Weighted cluster bounds for the Hubbard model on the diamond chain at n = 1

Spin-½ electrons move on an infinite one-dimensional lattice with sites A, B and C in each cell. Each cell's bonds, with the far end's cell offset in brackets, are A–B, A–C, B–A(1), C–A(1). Coordination numbers are 4 for A, and 2 for B and C.

  H = −Σ_bonds t T_ij + Σ_sites (U/2) q_i²,

with T_ij = Σ_σ (c†_iσ c_jσ + h.c.) and q_i = n_i − 1. Here t = 1 and U = 2. There is n = 1 electron per site, and e is the ground-state energy per site. How well do clusters of 2 to 8 sites, and stars, bound e from below?

Bounds are rounded outwards (lower ones down, upper ones up), and levels are rounded down unless marked “about”. Unless stated otherwise, gaps and percentages come from the printed numbers.

Single bonds. Sharing each site's terms equally among its bonds writes H as a sum of two-site operators h.
  4 per cell (1 = A, 2 = B): h = −T_12 + 0.25 q_1² + 0.5 q_2². Its covalent and even ionic singlets form [[0, −2], [−2, 0.75]]. With N = 0 to 4 electrons the lowest levels are 0.75, 0.375 − 0.125√65 ≥ −0.6328, 0.375 − 0.125√265 ≥ −1.6599, 0.375 − 0.125√65 ≥ −0.6328 and 0.75.
The minima add, so e ≥ 4 × (−1.6599)/3 = −2.2132.

Stars. Give each site its own terms and half of each of its bonds. Its neighbours then enter through a single orbital 2, with hopping ½√(Σt²).
  A: Σt² = 4 × 1², so h = −T_12 + q_1², with lowest levels 1, 0.5 − 0.5√5 ≥ −0.6181, 0.5 − 0.5√17 ≥ −1.5616, 0.5 − 0.5√5 ≥ −0.6181 and 1 for N = 0 to 4.
  B and C: Σt² = 2 × 1², so h = −√0.5 T_12 + q_1², with lowest levels 1, 0.5 − 0.5√3 ≥ −0.3661, −1, 0.5 − 0.5√3 ≥ −0.3661 and 1 for N = 0 to 4.
So e ≥ [−1.5616 + 2 × (−1.0000)]/3 = −1.1872.

Upper bounds come from trial states. Uncorrelated sites, filled at random so as to minimize just the on-site terms, have energy 0. A Hartree–Fock state (local spins up to 0.34, a net spin of 0.17 per site) gives e ≤ −0.8237. Matrix-product states of bond dimension 16, 40 and 100 give e ≤ −0.8475, −0.8499 and −0.8503, the last with Sᶻ = 1/2 per cell. A gap is the distance from a lower bound to −0.8503, relative to the energy 0.8503 gained over the uncorrelated sites.

Anderson's clusters. Averaging a ground state over the lattice's symmetries keeps its energy and gives equivalent terms equal means. The equivalent sites are B ~ C. So if a cluster operator h has the same total coefficient, for each type of term, as one cell of H, then 3e = ⟨h⟩, which is at least the lowest level λ of h over all sectors of particle number and Sᶻ. Particle–hole symmetry makes a chemical potential unnecessary. A cluster's means refer to the lowest state of h, or to a mixture if there are several. The table gives the lower bound on e when each total is shared equally, and when the shares are optimized. Sites are named by position, so B1 is site B of cell 1.
row | sites | shape | bonds | largest sector | equal weights | optimized | gap | seconds
(a) | A0 B0 C0 | path | 2 | 9 | −1.5091 | −1.5091 | 77% | <0.1
(b) | A0 B0 A1 | path | 2 | 9 | −1.4715 | −1.4715 | 73% | <0.1
(c) | A0 B0 C0 A1 | 4-ring | 4 | 36 | −1.0231 | −1.0231 | 20% | <0.1
(d) | A0 B0 C0 A1 B1 | 4-ring, one dangling site | 5 | 100 | −1.1086 | −0.9968 | 17% | 0.1
(e) | A0 B0 C0 A1 B1 C1 | 4-ring, two dangling sites | 6 | 400 | −1.0460 | −0.9704 | 14% | 0.3
(f) | A0 B0 C0 A1 B1 C1 A2 | two 4-rings | 8 | 1225 | −0.9546 | −0.9039 | 6.3% | 0.7
(g) | A0 B0 C0 A1 B1 C1 A2 B2 | two 4-rings, one dangling site | 9 | 4900 | −0.9890 | −0.9037 | 6.3% | 6
With equal weights (d), (e) and (g) each lose to some smaller cluster. Optimized, (f) with 7 sites beats every equal-weight row.

Number the sites as listed, from 1. Row (d) has bonds 12 13 24 34 45. Its optimized weights round to
  h = −1.83(T_12 + T_13)/2 − 2.03(T_24 + T_34)/2 − 0.14 T_45 + 0.33 q_1² + 0.67 q_4² + 2.03(q_2² + q_3²)/2 − 0.03 q_5².
With 0, 1, 2, … electrons the lowest levels are about 3.00, 0.28, −2.12, −2.66, −2.987, −2.991, −2.987, −2.66, −2.12, 0.28, 3.00. The proved minimum gives e ≥ −2.9907/3 = −0.9969. A separate certificate, not shown, has less rounded coefficients, and its own minimum over all particle numbers gives −0.9968.

Row (e) has bonds 12 13 24 34 45 46. Its optimized weights round to
  h = −1.34(T_12 + T_13)/2 − 2(T_24 + T_34)/2 − 0.66(T_45 + T_46)/2 + 0.2 q_1² + 0.8 q_4² + 1.85(q_2² + q_3²)/2 + 0.15(q_5² + q_6²)/2.
The levels are about 3.00, 0.47, −1.70, −2.22, −2.60, −2.868, −2.911, −2.868, −2.60, −2.22, −1.70, 0.47, 3.00. The proved minimum gives e ≥ −2.9110/3 ≥ −0.9704.

Row (g) has bonds 12 13 24 34 45 46 57 67 78. In its certificate, h is the sum over rows of the coefficient times the average of the operators.
operators | equal share | mean at equal shares (uncertified) | optimized coefficient, rounded
T_ij, total −4:
  T_12, T_13 | 2/9 | 1.15 | −0.62
  T_24, T_34 | 2/9 | 0.69 | −1.36
  T_45, T_46 | 2/9 | 1.01 | −1.37
  T_57, T_67 | 2/9 | 0.76 | −0.64
  T_78 | 1/9 | 1.54 | −0.01
q_i² on A, total 1:
  q_1² | 1/3 | 0.36 | −0.03
  q_4² | 1/3 | 0.40 | 1.04
  q_7² | 1/3 | 0.39 | −0.01
q_i² on B and C, total 2:
  q_2², q_3² | 2/5 | 0.27 | 0.99
  q_5², q_6² | 2/5 | 0.26 | 1.01
  q_8² | 1/5 | 0.30 | 0
The levels are about 3.00, 0.80, −0.91, −1.59, −2.22, −2.46, −2.695, −2.709, −2.711, −2.709, −2.695, −2.46, −2.22, −1.59, −0.91, 0.80, 3.00. The proved minimum gives e ≥ −2.7110/3 ≥ −0.9037. Equal weights let ⟨T_78⟩ exceed ⟨T_24⟩ by 0.85, and the optimum brings both to about 0.90. Site 8 ends up nearly unused.

Reweighting (g) gains 0.0853, or 61% of its gap at equal weights. By the unrounded bounds of separate runs, reweighting only T_ij gives 57% of that gain and only q_i² gives 2%.

The gap 0.0534 of (g) splits among the terms of H by the difference of their uncertified means:
term | coefficient per site | mean in the bound | in the best trial state | part of the gap
T_ij | −4/3 | 0.899 | 0.854 | 0.060
q_i² on A | 1/3 | 0.371 | 0.383 | 0.004
q_i² on B and C | 2/3 | 0.257 | 0.241 | −0.011

Result: −0.9037 ≤ e ≤ −0.8503, a gap of 6.3%. The lower bound comes from row (g), as worked above. The best mean-field energy found, −0.8237, is too high by 0.0266 to 0.0800.